Casimir bounds for spins 1 on a square cupola

All 12 sites have spin s = 1. H = Σ J Sᵢ·Sⱼ over 20 bonds:
J = 2 on 1–9, 2–9, 3–10, 4–10, 5–11, 6–11, 7–12, 8–12
J = 1 on 1–2, 1–8, 2–3, 3–4, 4–5, 5–6, 6–7, 7–8, 9–10, 9–12, 10–11, 11–12
Bound E₀, the lowest of its 531,441 energies, by splitting H into solvable pieces.

Bounds are rounded outwards (lower ones down, upper ones up). Gaps, the slack and its shares come from the printed numbers.

If H is a sum of pieces, E₀ is at least the sum of their lowest eigenvalues. S(A) sums the spins on the sites A, so S(A)² = Σ s(s+1) + 2Σ Sᵢ·Sⱼ. Two such spins of sizes a and b, coupled to c (written a ⊗ b → c), have S(A)·S(B) = [c(c+1) − a(a+1) − b(b+1)]/2. Images are under the 8 symmetries generated by (1 2)(3 8)(4 7)(5 6)(10 12) and (1 3 5 7)(2 4 6 8)(9 10 11 12).

Minimizing each bond, E₀ ≥ −12×1×(1 + 1) − 8×2×1×(1 + 1) = −56. That would need S₉·S(1,2,10,12) = −4×2 = −8, below its minimum −5.

A star is a site with some of its neighbours. A linear program shares the couplings among stars:
  0.5 S₉·S(1,2,10,12) ≥ −0.5×1×(4 + 1) = −2.5; likewise S₁₀·S(3,4,9,11), S₁₁·S(5,6,10,12) and S₁₂·S(7,8,9,11)
  0.5 S₁·S(2,8,9) ≥ −0.5×1×(3 + 1) = −2 [8 images]
  S₉·S(1,2) ≥ −1×(2 + 1) = −3; likewise S₁₀·S(3,4), S₁₁·S(5,6) and S₁₂·S(7,8)
Pairs in several pieces get their full J: 2×0.5 = 1 on 1–2, 1–8, 9–10; 1 + 2×0.5 = 2 on 1–9 (and pairs equivalent by symmetry). So E₀ ≥ −4×2.5 − 8×2 − 4×3 = −38. No weights do better: ⟨Sᵢ·Sⱼ⟩ = −1.5 on 1–2, 1–9, 2–9, 3–4, 3–10, 4–10, 5–6, 5–11, 6–11, 7–8, 7–12, 8–12; −1 on 1–8, 2–3, 4–5, 6–7, 9–10, 9–12, 10–11, 11–12 obeys all such inequalities at this energy. But it makes S(1,2,9)² = 6 + 2×(−3×1.5) = −3, below its minimum 0.

Adding triangles:
  0.5 S₉·S(1,2,10,12) ≥ −0.5×1×(4 + 1) = −2.5; likewise S₁₀·S(3,4,9,11), S₁₁·S(5,6,10,12) and S₁₂·S(7,8,9,11)
  0.5 S₁·S(8,9) ≥ −0.5×1×(2 + 1) = −1.5 [8 images]
  0.5 S(1,2,9)² ≥ 0; likewise S(3,4,10)², S(5,6,11)² and S(7,8,12)²
Pairs in several pieces get their full J: 2×0.5 = 1 on 1–8, 9–10; 1 + 2×0.5 = 2 on 1–9 (and pairs equivalent by symmetry). Subtract the squares' s(s+1) terms, 6×2 = 12. So E₀ ≥ −4×2.5 − 8×1.5 − 12 = −34. Bicliques such as S(1,12)·S(8,9) gain nothing.

S(A)², S(B)² and S(A)·S(B) commute, so mixed pieces are solvable too, bonded or not:
  (2/3) S₉·S(1,2,10,12) + (1/12) S(1,2,10,12)² is least at 1 ⊗ 4 → 3: (2/3)×(−5) + (1/12)×20 = −5/3 [4 images]
  −(1/6) S(9,11)·S(3,4,10) − (1/12) S(9,11)² + (1/6) S(3,4,10)² is least at 2 ⊗ 1 → 3: −(1/6)×2 − (1/12)×6 + (1/6)×2 = −1/2 [4 images]
  (3/16) S₁·S(2,8,9) + (1/32) S(2,8,9)² is least at 1 ⊗ 3 → 2: (3/16)×(−4) + (1/32)×12 = −3/8 [8 images]
  −(1/16) S(1,4)·S(2,3) + (1/16) S(2,3)² is least at 2 ⊗ 1 → 3: −(1/16)×2 + (1/16)×2 = 0 [4 images]
  (1/4) S₁·S(8,9) − (1/32) S(8,9)² is least at 1 ⊗ 2 → 1: (1/4)×(−3) − (1/32)×6 = −15/16 [8 images]
  (1/2) S₉·S(1,2) + (1/8) S(1,2)² is least at 1 ⊗ 2 → 1: (1/2)×(−3) + (1/8)×6 = −3/4 [4 images]
Pairs in several pieces get their full J: 1/3 + 1/4 + 2×3/16 + 1/6 − 2×1/16 = 1 on 1–2; 1/16 − 1/16 = 0 on 1–3; 2×1/4 + 2×3/16 + 1/8 = 1 on 1–8; 2/3 + 1/2 + 1/3 + 1/4 + 3/16 + 1/16 = 2 on 1–9; 1/6 − 1/6 = 0 on 1–10; 1/6 + 1/16 − 1/16 − 1/6 = 0 on 1–12; 2×2/3 − 2×1/6 = 1 on 9–10; 2×1/6 − 2×1/6 = 0 on 9–11 (and pairs equivalent by symmetry). Subtract the squares' s(s+1) terms, (53/12)×2 = 53/6. So E₀ ≥ −4×5/3 − 4×1/2 − 8×3/8 − 8×15/16 − 4×3/4 − 53/6 = −31.

Any state's mean energy bounds E₀ from above. A collinear state with 3, 4, 7, 8, 9, 11 down frustrates 1–2, 3–4, 5–6, 7–8 and gives −8×2 − 8×1 + 4×1 = −20. In a coupled state Sᵢ acts as gᵢS(A) (projection theorem), with g = 1 at first. Joining A to B adds the energy K times the product S(A)·S(B), where K = Σ J gᵢgⱼ over the bonds between them:
  Align S(3,9) to 2: g = 1/2.
  Align S(5,10) to 2: g = 1/2.
  Align S(6,12) to 2: g = 1/2.
  S₂ with S(3,9), 1 ⊗ 2 → 1: product (2 − 2 − 6)/2 = −3, K = 1×(1/2) + 2×(1/2) = 1.5, energy −4.5; g scales by (2 − 3)/2 = −1/2 and 3/2.
  S(2,3,9) with S₈, 1 ⊗ 1 → 2: product (6 − 2 − 2)/2 = 1, K = 0, energy 0; g scales by 1/2 and 1/2.
  S₁ with S(2,3,8,9), 1 ⊗ 2 → 1: product (2 − 2 − 6)/2 = −3, K = 1×(−1/4) + 1×(1/2) + 2×(3/8) = 1, energy −3; g scales by (2 − 3)/2 = −1/2 and 3/2.
  S(6,12) with S₇, 2 ⊗ 1 → 1: product (2 − 6 − 2)/2 = −3, K = 1×(1/2) + 2×(1/2) = 1.5, energy −4.5; g scales by (6 − 3)/2 = 3/2 and −1/2.
  S(1,2,3,8,9) with S₁₁, 1 ⊗ 1 → 2: product (6 − 2 − 2)/2 = 1, K = 0, energy 0; g scales by 1/2 and 1/2.
  S(1,2,3,8,9,11) with S(6,7,12), 2 ⊗ 1 → 1: product (2 − 6 − 2)/2 = −3, K = 1×(−1/2)×(3/8) + 2×(3/8)×(3/4) + 1×(9/32)×(3/4) + 2×(1/2)×(3/4) + 1×(1/2)×(3/4) = 219/128, energy −657/128; g scales by (6 − 3)/2 = 3/2 and −1/2.
  S(1,2,3,6,7,8,9,11,12) with S(5,10), 1 ⊗ 2 → 1: product (2 − 2 − 6)/2 = −3, K = 2×(27/64)×(1/2) + 1×(−3/8)×(1/2) + 1×(27/64)×(1/2) + 2×(1/2)×(3/4) + 1×(1/2)×(3/4) = 201/128, energy −603/128; g scales by (2 − 3)/2 = −1/2 and 3/2.
  S(1,2,3,5…12) with S₄, 1 ⊗ 1 → 0: product (0 − 2 − 2)/2 = −2, K = 1×(−27/128) + 1×(3/4) + 2×(3/4) = 261/128, energy −261/64.
So E₀ ≤ −2×4.5 − 3 − 657/128 − 603/128 − 261/64 = −1659/64, with S = 0.

method | certified E₀ | relative gap to −27.914
20 bonds | ≥ −56.000 | 101%
+ 76 stars | ≥ −38.000 | 36%
+ 4 triangles | ≥ −34.000 | 22%
+ 5 bicliques | ≥ −34.000 | 22%
32 pieces as above | ≥ −31.000 | 11%
SDP, ⟨O†O⟩ ≥ 0 for O linear in the spins (12 moments, <0.1 s) | ≥ −40.001 | 43%
SDP, O quadratic (321 moments, 0.2 s) | ≥ −28.362 | 1.6%
collinear | ≤ −20.000 | 28%
coupled | ≤ −25.921 | 7.1%
matrix-product state (80 multiplets kept, S = 0, 0.6 s) | ≤ −27.914 | 0

Uncertified ⟨Sᵢ·Sⱼ⟩, averaged over images, in the matrix-product state (coupled state in brackets): 0.682 (0.574) on 1–2, −1.520 (−1.500) on 1–8, −1.319 (−1.169) on 1–9, −0.866 (−0.879) on 9–10. The last split's slack, −27.914 + 31 = 3.086, divides among its pieces by how far their means in that state (from unrounded correlations) exceed their minima:
piece | mean | minimum | share with images
−(1/6) S(9,11)·S(3,4,10) − (1/12) S(9,11)² + (1/6) S(3,4,10)² | −0.29 | −0.5 | 27%
0.1875 S₁·S(2,8,9) + (1/32) S(2,8,9)² | −0.284 | −0.375 | 24%
(2/3) S₉·S(1,2,10,12) + (1/12) S(1,2,10,12)² | −1.54 | −5/3 | 16%
0.5 S₉·S(1,2) + 0.125 S(1,2)² | −0.648 | −0.75 | 13%
0.25 S₁·S(8,9) − (1/32) S(8,9)² | −0.887 | −0.9375 | 13%
−0.0625 S(1,4)·S(2,3) + 0.0625 S(2,3)² | 0.049 | 0 | 6%
Rounding makes the shares total 99%.